The 1sσ level of NLi⁹⁺ at R = 1.2 bohr

An electron in ℝ³ has H = −½Δ − 7/r_A − 3/r_B in atomic units, with A and B fixed 1.2 apart. In ξ = (r_A+r_B)/1.2 and η = (r_B−r_A)/1.2, 1sσ has axial angular momentum m = 0, no node in ξ and no node in η. We enclose the 1sσ eigenvalue E.

Bounds are rounded outwards (lower ones down, upper ones up). Gaps and percentages come from the printed numbers, unless stated otherwise.

At R = 0 the level is the 1s state of charge 10, at −50. At large R, 1sσ becomes A's n = 1 parabolic state with n₁ = 0, n₂ = 0, at −49/2. The multipole series −49/2 − 3/R estimates −27.0000, without proof.

With E = −(25/18)p², 2r_Ar_B(H−E) splits into
X = −∂(ξ²−1)∂ + p²(ξ²−1) − 12ξ on ξ > 1 and Y = −∂(1−η²)∂ + p²(1−η²) − 4.8η on |η| < 1.
Let α be X's lowest eigenvalue, and β Y's lowest. Both grow with p, and they cancel at the p of 1sσ. So any p and λ with α ≥ λ ≥ −β prove E ≥ −(25/18)p², and the reverse inequalities prove the reverse.

For a lower bound take p = 4.45 and λ = −3.47, and put ν = 12/2p = 120/89 and x = 8.9(ξ−1). Expand in Laguerre functions, f = e^(−x/2) Σ cₖLₖ(x). X is the diagonal 17.8(k+1/2) − ν(ν−1) − 12, plus D†D with D = x d/dx + x/2 − 31/89. D†D is a sum of squares that link neighbouring k. Dropping the squares that reach k ≥ 2 can only lower X + 3.47. It leaves a diagonal tail ≥ 35.5 and this form, exact in the proof and rounded here:
−0.09964c₀² + 17.70c₁² + (0.3483c₀ + c₁)².
Gaussian elimination, here and below on the exact form, gives the pivots 0.0217 (c₀), 13.1 (c₁). Each negative one counts an eigenvalue under λ, and with no negative pivot, α ≥ −3.47.

On series Σ (2l+1)uₗPₗ(η) of Legendre polynomials, Y − 3.47 has the form Σ [(2l+1)(l²+l−8.27)uₗ² + 4.8(l+1)(uₗ−uₗ₊₁)² + 19.8025(l+1)(l+2)(uₗ−uₗ₊₂)²/(2l+3)]. Dropping the squares that reach l ≥ 6 leaves a tail ≥ 33.73 and this symmetric 6×6 band matrix:
l | diagonal | to l+1 | to l+2 | pivot
0 | 9.732 | −4.8 | −13.20 | 9.73
1 | 19.35 | −9.6 | −23.76 | 17.0
2 | 59.80 | −14.4 | −33.95 | 26.6
3 | 127.5 | −19.2 | −44.01 | 42.9
4 | 182.7 | −24 | – | 37.0
5 | 307.0 | – | – | 33.1
With no negative pivot, β ≥ 3.47 and E ≥ −(25/18)(4.45)² ≥ −27.51.

For an upper bound keep every square, but set the coefficients with k ≥ 2 or l ≥ 6 to zero, which can only raise α and β. At p = 4.4, λ = −3.55 and ν = 15/11, X + 3.55 gives
−0.1459c₀² + 17.45c₁² + (0.3636c₀ + c₁)² + (−0.6364c₁)²,
which is about −0.014 at (c₀, c₁) = (1, 0), so α < −3.55. Y − 3.55 gives Σ [(2l+1)(l²+l−8.35)uₗ² + 4.8(l+1)(uₗ−uₗ₊₁)² + 19.36(l+1)(l+2)(uₗ−uₗ₊₂)²/(2l+3)], which is about −14 at (u₀, u₁, u₂, u₃, u₄, u₅) = (33, 25, 15, 7, 3, 1). So β < 3.55 and E < −26.88.

Keeping N Laguerre and L Legendre terms, and tuning p, gives these bounds on E. The spreads are the distances between the two bounds on α, and on β, at the true p.
N | L | α spread | β spread | lower | upper | gap/(−E) | time
0 | 0 | – | – | −95.7 | none | – | 6 ms
2 | 2 | 0.0002 | 12 | −80.5 | −18.7 | 229% | 9 ms
2 | 4 | 0.0002 | 3 | −39.9 | −25.8 | 52% | 8 ms
2 | 6 | 0.0002 | 0.1 | −27.42 | −26.96 | 1.7% | 6 ms
2 | 8 | 0.0002 | 0.002 | −27.0096 | −27.0040 | 0.021% | 7 ms
2 | 10 | 0.0002 | 8×10⁻⁶ | −27.00483 | −27.00435 | 0.0018% | 7 ms
3 | 10 | 1×10⁻⁶ | 8×10⁻⁶ | −27.004426 | −27.004399 | 0.00010% | 7 ms
4 | 12 | 1×10⁻⁸ | 2×10⁻⁸ | −27.004401080 | −27.004400990 | 3.3×10⁻⁷% | 6 ms
The first row, with no squares, solves 2p + 6/p − 36/p² = 16.8. With long cuts but one whole group of squares omitted, the bound is −68.9 without p²(1−η²) (155% too low), −28.9 without 4.8(1−η) (7.0% too low) and −27.35 without D†D (1.3% too low). The estimate −27.0000 was 0.016% too high.

Uncertified, the eigenfunctions of X and Y for 1sσ have ⟨ξ⟩ = 1.118, ⟨ξ²⟩ = 1.263, ⟨η⟩ = 0.879 and ⟨η²⟩ = 0.788. So ⟨1/r_A⟩ = (5/3)(1.118 + 0.879)/(1.263 − 0.788) = 7.01, ⟨1/r_B⟩ = (5/3)(1.118 − 0.879)/(1.263 − 0.788) = 0.839. Their unrounded values give ⟨−½Δ⟩ = 24.5 and, by the virial theorem, dE/dR = 2.1.

Changing B's charge at R = 1.2, cuts that reach a gap of 0.01% before rounding give:
Z_B | p | N | L | E
0 | 4.2 | 1 | 9 | [−24.501, −24.499]
0.75 | 4.3 | 2 | 9 | [−25.126, −25.125]
1.5 | 4.3 | 2 | 9 | [−25.752, −25.751]
2.25 | 4.4 | 2 | 9 | [−26.379, −26.377]
3 | 4.4 | 2 | 9 | [−27.006, −27.004]
3.75 | 4.5 | 2 | 9 | [−27.633, −27.631]
4.5 | 4.5 | 2 | 9 | [−28.261, −28.260]
The lowest m = 0 level is concave in Z_B, with slope −⟨1/r_B⟩, so the chords beside 3 prove 0.833 ≤ ⟨1/r_B⟩ ≤ 0.839.